What does it cost to align the spins of Nd¹⁰⁺?

Nd¹⁰⁺ (tin-like neodymium) has 50 electrons and a fixed nucleus, with H = Σᵢ(−½∇ᵢ² − 60/rᵢ) + W (continuum, nonrelativistic, atomic units), where W sums 1/rᵢⱼ over 1225 pairs. Bound the lowest energy E(S) at total spin S = 0, 4, 7, 11, 15, 19, 20, 24 and 25, and compare it with the ground state's, E₀.

Bounds, including those on the percentage cost of full polarization, are rounded outwards (lower ones down, upper ones up). Gaps and percentages come from the printed numbers.

The Hartree–Fock determinant [Kr] 4d¹⁰ 4f² 5s² ³H gives E₀ ≤ −9258. A multiplet of spin S or more has a component with 25 + S electrons up and 25 − S down, which fill levels separately. Without W, shell n holds n² of each at −1800/n²:

S | up, by shell | down, by shell | Σ 1/(2n²) | E(S) ≥
0 | 1 + 4 + 9 + 11 | 1 + 4 + 9 + 11 | 59/16 | −13275
4 | 1 + 4 + 9 + 15 | 1 + 4 + 9 + 7 | 59/16 | −13275
7 | 1 + 4 + 9 + 16 + 2 | 1 + 4 + 9 + 4 | 733/200 | −13194
11 | 1 + 4 + 9 + 16 + 6 | 1 + 4 + 9 | 181/50 | −13032
15 | 1 + 4 + 9 + 16 + 10 | 1 + 4 + 5 | 313/90 | −12520
19 | 1 + 4 + 9 + 16 + 14 | 1 + 4 + 1 | 1501/450 | −12008
20 | 1 + 4 + 9 + 16 + 15 | 1 + 4 | 33/10 | −11880
24 | 1 + 4 + 9 + 16 + 19 | 1 | 72/25 | −10368
25 | 1 + 4 + 9 + 16 + 20 | 0 | 12/5 | −8640

This already excludes S = 25 for the ground state. Smearing the 50 electrons to Gaussians of width s lowers their repulsion, and their difference from a screening charge (charges q shaped like exp(−r²/a²)) has a positive Coulomb energy. Dropping that square gives Onsager's inequality W ≥ Σᵢu(rᵢ) − D, with u(r) = maxₛ[Σq erf(r/√(a² + s²))/r − 1/(√(2π)s)] and D = ΣΣqq′/√(π(a² + a′²)). That leaves independent electrons, whose lowest levels we add up. In −½∇² − 60/r + u with no condition on the spin, (q, a) = (1.8, 0.025), (6.4, 0.075), (17.3, 0.2), (24.1, 0.6) gives D ≤ 3289.61 and, per electron, the lower bounds 1s² −1536.40, 2s² −249.38, 2p⁶ −237.96, 3s² −60.07, 3p⁶ −54.86, 3d¹⁰ −44.86, 4s² −17.22, 4p⁶ −15.16, 4d¹⁰ −11.44, 5s² −6.95, 4f² −6.85, so E₀ ≥ −6164.62 − 3289.61 ≥ −9455.

Refitting the screening for each S, and taking a determinant of that spin, brackets each excitation energy:

S | determinant | E(S) ≤ | E(S) ≥ | E(S) − E₀
0 | [Kr] 4d¹⁰ 4f² 5s² | −9258 | −9455 | 0 to 197
4 | [Kr] 4d⁸ 4f⁵ 5s | −9249 | −9445 | 0 to 206
7 | [Kr] 4d⁵ 4f⁷ 5s 5p | −9237 | −9431 | 0 to 218
11 | [Ar] 3d¹⁰ 4s 4p³ 4d⁵ 4f⁷ 5s 5p³ 5d² | −9200 | −9388 | 0 to 255
15 | [Ar] 3d⁶ 4s 4p³ 4d⁵ 4f⁷ 5s 5p³ 5d⁵ 5f | −9029 | −9204 | 54 to 426
19 | [Ne] 3s² 3p³ 3d⁵ 4s 4p³ 4d⁵ 4f⁷ 5s 5p³ 5d⁵ 5f⁵ | −8804 | −8963 | 295 to 651
20 | [Ne] 3s 3p³ 3d⁵ 4s 4p³ 4d⁵ 4f⁷ 5s 5p³ 5d⁵ 5f⁶ | −8739 | −8892 | 366 to 716
24 | 1s² 2s 2p³ 3s 3p³ 3d⁵ 4s 4p³ 4d⁵ 4f⁷ 5s 5p³ 5d⁵ 5f⁷ 6s 6p² | −7680 | −7796 | 1462 to 1775
25 | 1s 2s 2p³ 3s 3p³ 3d⁵ 4s 4p³ 4d⁵ 4f⁷ 5s 5p³ 5d⁵ 5f⁷ 6s 6p³ | −6091 | −6185 | 3073 to 3364

Here are the certificates for four of these rows. For S = 11, (q, a) = (2.1, 0.027), (7.8, 0.085), (19.8, 0.24), (19.5, 0.73) and D ≤ 3159.88 (the unrounded sum of self-energies near 65.2, 286, 652, 208 and cross terms near 207, 194, 63.3, 684, 234, 567). For S = 15, (q, a) = (2.5, 0.029), (8.7, 0.094), (18.9, 0.28), (19.5, 0.86) and D ≤ 2904.64 (the unrounded sum of self-energies near 86.0, 321, 509, 176 and cross terms near 249, 189, 63.9, 628, 221, 460). For S = 20, (q, a) = (2.4, 0.029), (9.3, 0.096), (16.9, 0.32), (21.1, 0.92) and D ≤ 2626.74 (the unrounded sum of self-energies near 79.2, 359, 356, 193 and cross terms near 251, 142, 62.1, 531, 239, 413). For S = 25, (q, a) = (2.2, 0.044), (7.1, 0.13), (18.2, 0.35), (22.1, 0.99) and D ≤ 2084.90 (the unrounded sum of self-energies near 43.9, 155, 378, 197 and cross terms near 128, 128, 55.4, 391, 177, 432). Lower bounds on the filled levels:

subshell | S = 11 | S = 15 | S = 20 | S = 25
1s | 1↑ 1↓ −1540.83 | 1↑ 1↓ −1551.30 | 1↑ 1↓ −1565.27 | 1↑ −1627.68
2s | 1↑ 1↓ −253.12 | 1↑ 1↓ −262.98 | 1↑ 1↓ −274.34 | 1↑ −305.58
2p | 3↑ 3↓ −241.80 | 3↑ 3↓ −251.93 | 3↑ 3↓ −263.73 | 3↑ −299.61
3s | 1↑ 1↓ −62.85 | 1↑ 1↓ −69.06 | 1↑ −76.48 | 1↑ −88.98
3p | 3↑ 3↓ −57.69 | 3↑ 3↓ −64.15 | 3↑ −71.87 | 3↑ −85.58
3d | 5↑ 5↓ −47.84 | 5↑ 1↓ −55.02 | 5↑ −63.50 | 5↑ −78.83
4s | 1↑ −19.25 | 1↑ −21.84 | 1↑ −24.95 | 1↑ −29.86
4p | 3↑ −17.17 | 3↑ −19.76 | 3↑ −22.91 | 3↑ −28.07
4d | 5↑ −13.39 | 5↑ −15.98 | 5↑ −19.22 | 5↑ −24.59
4f | 7↑ −8.66 | 7↑ −11.15 | 7↑ −14.62 | 7↑ −19.65
5s | 1↑ −7.74 | 1↑ −8.43 | 1↑ −9.43 | 1↑ −11.24
5p | 3↑ −6.97 | 3↑ −7.60 | 3↑ −8.56 | 3↑ −10.40
5d | 2↑ −5.63 | 5↑ −6.16 | 5↑ −7.04 | 5↑ −8.79
5f | empty | 1↑ −4.49 | 6↑ −5.22 | 7↑ −6.63
6s | empty | empty | empty | 1↑ −5.25
6p | empty | empty | empty | 3↑ −4.88

So E(11) ≥ −6227.18 − 3159.88 ≥ −9388, E(15) ≥ −6298.87 − 2904.64 ≥ −9204, E(20) ≥ −6264.94 − 2626.74 ≥ −8892 and E(25) ≥ −4099.22 − 2084.90 ≥ −6185. As −9204 > −9258, every ground state of Nd¹⁰⁺ has S ≤ 14. S = 11 is not excluded: its determinant is 58 above the best one, but its gap is 188. Between neighbouring rows the bounds prove E(15) < E(19), E(20) < E(24) and E(24) < E(25).

Each gap, split by evaluating the steps in the determinant, against its exchange energy X (uncertified):

S | gap | smearing loss | dropped square | the rest | X | gap/X
0 | 197 | 86 | 109 | 2 | 207 | 0.95
4 | 196 | 85 | 109 | 2 | 207 | 0.95
7 | 194 | 84 | 108 | 2 | 208 | 0.93
11 | 188 | 81 | 105 | 2 | 208 | 0.90
15 | 175 | 75 | 98 | 2 | 200 | 0.88
19 | 159 | 67 | 90 | 2 | 196 | 0.81
20 | 153 | 65 | 87 | 1 | 196 | 0.78
24 | 116 | 47 | 67 | 2 | 179 | 0.65
25 | 94 | 34 | 58 | 2 | 164 | 0.57

From S = 0 to 25 the antiparallel pairs, which no Fermi hole keeps apart, go from 625 to 0, and the smearing loss from 42% to 21% of X. Full polarization costs between 33.1% and 35.6% of the total binding energy.